Bounds on the width of the lowest band of a planar rotor in the potential 4 cos φ − 2 cos 2φ

A planar rotor has H = (n − g)² + V in units of its rotational constant, with V = 4 cos φ − 2 cos 2φ and n = −i d/dφ on functions of period 2π. A flux of g quanta threads its ring. V has a local minimum of −6.00 at φ = π; a local minimum of 2.00 at φ = 0; local maxima of 3.00 at φ ≈ ±1.05. Bound the width of the lowest band, Δ, which is the ground energy at g = ½ minus that at g = 0.

Bounds, including derived ones, are rounded outwards (lower ones down, upper ones up). The relative width of Δ's interval comes from the printed numbers.

Gauging g away makes ψ periodic at g = 0 and antiperiodic at g = ½. Let E₀ be the lowest periodic level, and E₊ and E₋ the lowest even and odd antiperiodic ones, so that Δ = min(E₊, E₋) − E₀. In z = cos φ, V = −4z² + 4z + 2. Each of these states has the sign of a known function G, so μₜ = ∫zᵗ Gψ dφ are moments of a positive measure (Handy and Bessis). Write (H − E)Gh = GR, with primes for d/dz. Then ∫GRψ = 0 for h = zᵗ is their recursion, and their Hankel minors are nonnegative.
For E₀, with G = 1 and μ₀ = 1:
  R = (z² − 1)h″ + zh′ + (−4z² + 4z + 2 − E)h
  −4μₜ₊₂ + 4μₜ₊₁ + [(t² + 2) − E]μₜ − t(t − 1)μₜ₋₂ = 0
  μ₂ = 0.5 − 0.25E + μ₁
  μ₃ = 0.5 − 0.25E + 1.75μ₁ − 0.25Eμ₁
  μ₄ = (12 − 12E + E² + 52μ₁ − 8Eμ₁)/16
  μ₂ − μ₁² = 0.5 − 0.25E + μ₁ − μ₁² ≥ 0
For E₊, with G = cos(φ/2) and μ₀ = 1:
  R = (z² − 1)h″ + (2z − 1)h′ + (−4z² + 4z + 2.25 − E)h
  −4μₜ₊₂ + 4μₜ₊₁ + [0.25(4t² + 4t + 9) − E]μₜ − tμₜ₋₁ − t(t − 1)μₜ₋₂ = 0
  μ₂ = (9 − 4E + 16μ₁)/16
  μ₃ = (5 − 4E + 33μ₁ − 4Eμ₁)/16
  μ₄ = (249 − 232E + 16E² + 928μ₁ − 128Eμ₁)/256
  μ₂ − μ₁² = (9 − 4E + 16μ₁ − 16μ₁²)/16 ≥ 0
For E₋, with G = sin(φ/2) and μ₀ = 1:
  R = (z² − 1)h″ + (2z + 1)h′ + (−4z² + 4z + 2.25 − E)h
  −4μₜ₊₂ + 4μₜ₊₁ + [0.25(4t² + 4t + 9) − E]μₜ + tμₜ₋₁ − t(t − 1)μₜ₋₂ = 0
  μ₂ = (9 − 4E + 16μ₁)/16
  μ₃ = (13 − 4E + 33μ₁ − 4Eμ₁)/16
  μ₄ = (377 − 232E + 16E² + 1184μ₁ − 128Eμ₁)/256
  μ₂ − μ₁² = (9 − 4E + 16μ₁ − 16μ₁²)/16 ≥ 0

An h with R > 0 contradicts this, and so excludes E. For G = 1 and E = −3.6,
  h = −z⁴ + z³ − 0.5z² + 1.5z − 0.1
  h′ = −4z³ + 3z² − z + 1.5
  h″ = −12z² + 6z − 1
  R = 4z⁶ − 8z⁵ − 15.6z⁴ + 6.6z³ + 13.6z² + 3.5z + 0.44
R is positive for −1 < z < 1, with minimum 0.11 at z ≈ −0.904. Here h changes sign at z ≈ 0.0680. Kept only where h < 0, so that hR < 0, the test function is a trial state of energy below E, so E₀ < −3.6.
For G = sin(φ/2) and E = −4.4,
  h = z² + 0.4
  h′ = 2z
  h″ = 2
  R = −4z⁴ + 4z³ + 11.05z² + 3.6z + 0.66
R is positive for −1 < z < 1. As h > 0 too, the local energy E + R/h exceeds E, and E₋ > −4.4 (Barta).
The table has the best bounds found as more moments are used, each with an exactly checked h. Diagonalization guides the search for E.

moments up to | E₀ | E₊ | E₋ | Δ | seconds
z⁴ | [−4.4, −1.8] | [−1.8, 2.3] | [−4.19, −2.5] | ≤ 1.9 | 0.1
z⁶ | [−3.83, −3.66] | [−0.03, 0.45] | [−3.784, −3.700] | ≤ 0.13 | 0.1
z⁸ | [−3.7532, −3.7468] | [0.239, 0.259] | [−3.7512, −3.7485] | ≤ 0.0047 | 0.1
z¹⁰ | [−3.75013, −3.74998] | [0.24977, 0.25018] | [−3.750022, −3.749973] | ≤ 0.000157 | 0.2
z¹² | [−3.7500581, −3.7500561] | [0.2499971, 0.2500024] | [−3.75000026, −3.74999970] | [0.00005584, 0.00005840] | 0.2
z¹⁶ | [−3.7500570998, −3.7500570995] | [0.2499999998, 0.2500000002] | [−3.7500000001, −3.7499999999] | [0.0000570994, 0.0000570999] | 0.2

The last interval for Δ has a width of 8.8×10⁻⁶ times its midpoint. At g = ½ the ground state is odd about φ = 0 in this gauge, and the first excitation energy lies in [3.9999999997, 4.0000000003].

The same method gives Δ as the moment of inertia is scaled, with V and the unit of energy kept. The factors 2 and 3 were not tried, as diagonalization gives too small a Δ there.

factor | Δ
0.5 | [0.00416205, 0.00416228]
1 | [0.0000570994, 0.0000570999]